Local energies for Rydberg atoms with blockade on the Petersen graph

The bonds ⟨ij⟩ are 1–2, 1–5, 1–6, 2–3, 2–7, 3–4, 3–8, 4–5, 4–9, 5–10, 6–8, 6–9, 7–9, 7–10, 8–10. Each atom is 0 or 1 (excited, at energy δ), and bonded atoms are never both excited. Each allowed flip has amplitude −g. Enclose the lowest eigenvalue E₀ for
  (a) g = 1; δ = −6
  (b) g = 2; δ = −1

Bounds are rounded outwards (lower ones down, upper ones up). Percentages come from the rounded numbers as printed.

(a) No off-diagonal element is positive, so by Perron–Frobenius some ground state is nonnegative and has every symmetry. Up to the site permutations (1 2 3 4 9 6)(5 7 8), (1 3)(4 6)(5 8) and (1 10)(2 8)(6 7), the amplitudes (with their weights) are ψ₁ on 0000000000 (1), ψ₂ on 1000000000 (10), ψ₃ on 1010000000 (30), ψ₄ on 1010001000 (10), ψ₅ on 1010000010 (20), ψ₆ on 1010000011 (5). The weight w counts the configurations that share an amplitude. H is symmetric for the squared norm Σ wψ², and ⟨H⟩ = Σ wψ(Hψ)/Σ wψ². On the amplitudes, H acts as
  (Hψ)₁ = −10ψ₂
  (Hψ)₂ = −ψ₁ − 6ψ₂ − 6ψ₃
  (Hψ)₃ = −2ψ₂ − 12ψ₃ − ψ₄ − 2ψ₅
  (Hψ)₄ = −3ψ₃ − 18ψ₄
  (Hψ)₅ = −3ψ₃ − 18ψ₅ − ψ₆
  (Hψ)₆ = −4ψ₅ − 24ψ₆
The row sums are −10, −13, −17, −21, −22, −28, so E₀ ≥ −28 (Gershgorin).

For any positive ψ, the lowest level is a weighted average of the entry-by-entry ratios Hψ/ψ, as the overlap of ψ with that nonnegative ground state shows. So the least ratio is a lower bound (Barta), while ⟨H⟩ is an upper bound. ψ = (1, 1, 1, 1, 1, 4) gives Hψ = (−10, −13, −17, −21, −25, −100), with ratios −10, −13, −17, −21, −25, −25. The least gives E₀ ≥ −25, and ⟨H⟩ = (−10 − 130 − 510 − 210 − 500 − 2000)/(1 + 10 + 30 + 10 + 20 + 80) = −3360/151 ≤ −22.2516.

ψ = (1, 1, 1, 1, 3, 17) gives Hψ = (−10, −13, −21, −21, −74, −420), with ratios of about −10, −13, −21, −21, −24.67, −24.71. The least gives E₀ ≥ −420/17 ≥ −24.7059, and ⟨H⟩ = (−10 − 130 − 630 − 210 − 4440 − 35700)/(1 + 10 + 30 + 10 + 180 + 1445) ≤ −24.5346.

ψ = (1, 1, 2, 1, 11, 67) gives Hψ = (−10, −19, −49, −24, −271, −1652), with ratios of about −10, −19, −24.5, −24, −24.64, −24.66. The least gives E₀ ≥ −1652/67 ≥ −24.6568, and ⟨H⟩ = (−10 − 190 − 2940 − 240 − 59620 − 553420)/(1 + 10 + 120 + 10 + 2420 + 22445) ≤ −24.6508.

Hence −24.6568 ≤ E₀ ≤ −24.6508, a gap of 0.92% of the trial energy's depth below the best unsymmetrized configuration (at −24). Numerically (uncertified) E₀ ≈ −24.65226, so the lower bound has 76% of the slack.

(b) Now
  (Hψ)₁ = −20ψ₂
  (Hψ)₂ = −2ψ₁ − ψ₂ − 12ψ₃
  (Hψ)₃ = −4ψ₂ − 2ψ₃ − 2ψ₄ − 4ψ₅
  (Hψ)₄ = −6ψ₃ − 3ψ₄
  (Hψ)₅ = −6ψ₃ − 3ψ₅ − 2ψ₆
  (Hψ)₆ = −8ψ₅ − 4ψ₆
The row sums are −20, −15, −12, −9, −11, −12, so E₀ ≥ −20.

ψ = (6, 4, 3, 2, 3, 3) gives Hψ = (−80, −52, −38, −24, −33, −36), with ratios of about −13.33, −13, −12.67, −12, −11, −12. The least gives E₀ ≥ −40/3 ≥ −13.3334, and ⟨H⟩ = (−480 − 2080 − 3420 − 480 − 1980 − 540)/(36 + 160 + 270 + 40 + 180 + 45) = −8980/731 ≤ −12.2845.

ψ = (16, 10, 7, 5, 6, 6) gives Hψ = (−200, −126, −88, −57, −72, −72), with ratios of about −12.5, −12.6, −12.57, −11.4, −12, −12. The least gives E₀ ≥ −63/5 = −12.6, and ⟨H⟩ = (−3200 − 12600 − 18480 − 2850 − 8640 − 2160)/(256 + 1000 + 1470 + 250 + 720 + 180) ≤ −12.3658.

ψ = (86, 53, 36, 23, 29, 28) gives Hψ = (−1060, −657, −446, −285, −359, −344), with ratios of about −12.33, −12.40, −12.39, −12.39, −12.38, −12.29. The least gives E₀ ≥ −657/53 ≥ −12.3963, and ⟨H⟩ = (−91160 − 348210 − 481680 − 65550 − 208220 − 48160)/(7396 + 28090 + 38880 + 5290 + 16820 + 3920) ≤ −12.3807.

Hence −12.3963 ≤ E₀ ≤ −12.3807, a gap of 0.19% of the trial energy's depth below the best unsymmetrized configuration (at −4). Numerically E₀ ≈ −12.3808, so the lower bound has over 99% of the slack.